Grand potential of free fermions on a two-dimensional net with coordination 2 and 4 at T = 1/2

The infinite net has sites A and B in each cell (r₁,r₂). The bonds are A–B, A–B(−1,0), B–B(0,1) and their translates, where a bare letter means cell 0. Spinless fermions hop with the one-particle matrix h, whose elements are −1 on every bond, with site energies 0 on A and 2 on B measured from the chemical potential. With Boltzmann's constant 1, bound W = 1/2 − T ln 2 − Ω, where Ω is the grand potential per site.

Bounds are rounded outwards (lower ones down, upper ones up), and the gaps between them come from the printed numbers.

Over h's eigenvalues ε, Ω = ⟨ε⟩/2 − T⟨ln 2cosh(ε/2T)⟩. So W is the mean of g(x) = (1/2) ln cosh(√x) over the spectrum of x = h². As a sum of T ln(1 + x/ν²) over Matsubara frequencies ν, g has derivatives of alternating sign. The absolute entries of h map the site weights (1, 2) to (4, 10), at most 5 times as much, so x ≤ 25.

Summing the squares in a row of hᵏ gives the diagonal of h²ᵏ.
At A, h²: 2×1² = 2; h⁴: 3×2² + 6×1² = 18; h⁶: 2×9² + 5×4² + 4×2² + 10×1² = 268; h⁸: 2×32² + 4×21² + 18² + 2×10² + 2×8² + 4×6² + 6×4² + 6×2² + 10×1² = 4738.
At B, h²: 2² + 4×1² = 8; h⁴: 8² + 2×4² + 2×2² + 8×1² = 112; h⁶: 28² + 2×19² + 2×9² + 2×6² + 6×4² + 4×2² + 8×1² = 1860; h⁸: 112² + 2×80² + 2×34² + 2×32² + 2×22² + 4×21² + 4×12² + 2×8² + 4×6² + 2×4² + 4×3² + 4×2² + 8×1² = 33376.

For k = 0, 1, …, the moments mₖ = ⟨xᵏ⟩ begin 1, 5, 65, 1064, 19057, 358600, 6974360, 138998060. The means of (25 − x)xᵏ begin 20, 60, 561, 7543, 117825, 1990640.

A Gauss, Radau or Lobatto rule replaces the spectrum by a few weighted nodes with the same moments up to order K, fixing none, one or both ends of x's range as nodes. The others are the roots of a polynomial that is orthogonal under the weight which vanishes at those ends. The rule integrates a Hermite interpolant of g, whose remainder has one sign, so rules with a node at 0 give lower bounds and the others upper bounds.
K = 1: Lobatto gives (4/5) g(0) + (1/5) g(25), so W ≥ 0.430.
   Gauss gives g(5), so W ≤ 0.778.
K = 2: Radau gives (8/13) g(0) + (5/13) g(13), so W ≥ 0.560.
   Radau gives (10/11) g(3) + (1/11) g(25) ≈ 0.48624 + 0.19577, so W ≤ 0.683.
K = 3: Lobatto gives (508/935) g(0) + 0.4100 g(187/20) + (73/1565) g(25) ≈ 0 + 0.485 + 0.100, so W ≥ 0.585.
   Gauss, from the roots of 40x² − 739x + 1095, gives 0.7783 g(1.625) + 0.2217 g(16.85) ≈ 0.256 + 0.378, so W ≤ 0.634.
K = 4: Radau, from the roots of 1095x² − 26125x + 106609, gives 0.4424 g(0) + 0.4020 g(5.225) + 0.1556 g(18.63) ≈ 0 + 0.322 + 0.282, so W ≥ 0.604.
   Radau, from the roots of 7620x² − 117200x + 137859, gives 0.73032 g(1.283) + 0.24575 g(14.10) + 0.023934 g(25) ≈ 0.197 + 0.376 + 0.052, so W ≤ 0.625.
K = 5: Lobatto, from the roots of 137859x² − 2837877x + 9202976, gives 0.3961 g(0) + 0.40820 g(4.0331) + 0.18224 g(16.552) + 0.01349 g(25) ≈ 0 + 0.27206 + 0.30758 + 0.02905, so W ≥ 0.6086.
   Gauss, from the roots of 47159x³ − 1425957x² + 10148976x − 8234851, gives 0.65859 g(0.92891) + 0.23014 g(9.4810) + 0.11127 g(19.827) ≈ 0.1339 + 0.2748 + 0.2092, so W ≤ 0.6179.

Gaps are relative to the last row's midpoint, W ≈ 0.613, and some odd K are skipped.
K | W ≥ | W ≤ | gap/W
6 | 0.6116 | 0.6159 | 0.70%
7 | 0.6124 | 0.6144 | 0.33%
8 | 0.61306 | 0.61400 | 0.15%
10 | 0.61338 | 0.61361 | 0.038%
12 | 0.613465 | 0.613517 | 0.0085%
14 | 0.613481 | 0.613494 | 0.0021%
16 | 0.6134853 | 0.6134885 | 0.00052%
18 | 0.61348635 | 0.61348712 | 0.00013%
19 | 0.61348648 | 0.61348687 | 6.4×10⁻⁵%
These rules and 20 exact moments took 0.1 s. The high-temperature series begins 5/4 − 65/24 + 532/45 − 323969/5040 ≈ −53.92, with growing terms. At K = 8, knowing only x ≤ 50 gives W ≤ 0.61421, and having no ceiling W ≤ 0.61439, which multiply the gap by 1.2 and 1.4.

The derivatives of ½√x tanh(√x/2T) and of √x alternate too. At K = 19, the first gives the energy −0.3191533 ≤ ⟨H − μN⟩ ≤ −0.3191484 per site, hence for the entropy s = (⟨H − μN⟩ − Ω)/T, 0.281813 ≤ s ≤ 0.281825. The second gives −0.387 ≤ Ω ≤ −0.373 at T = 0.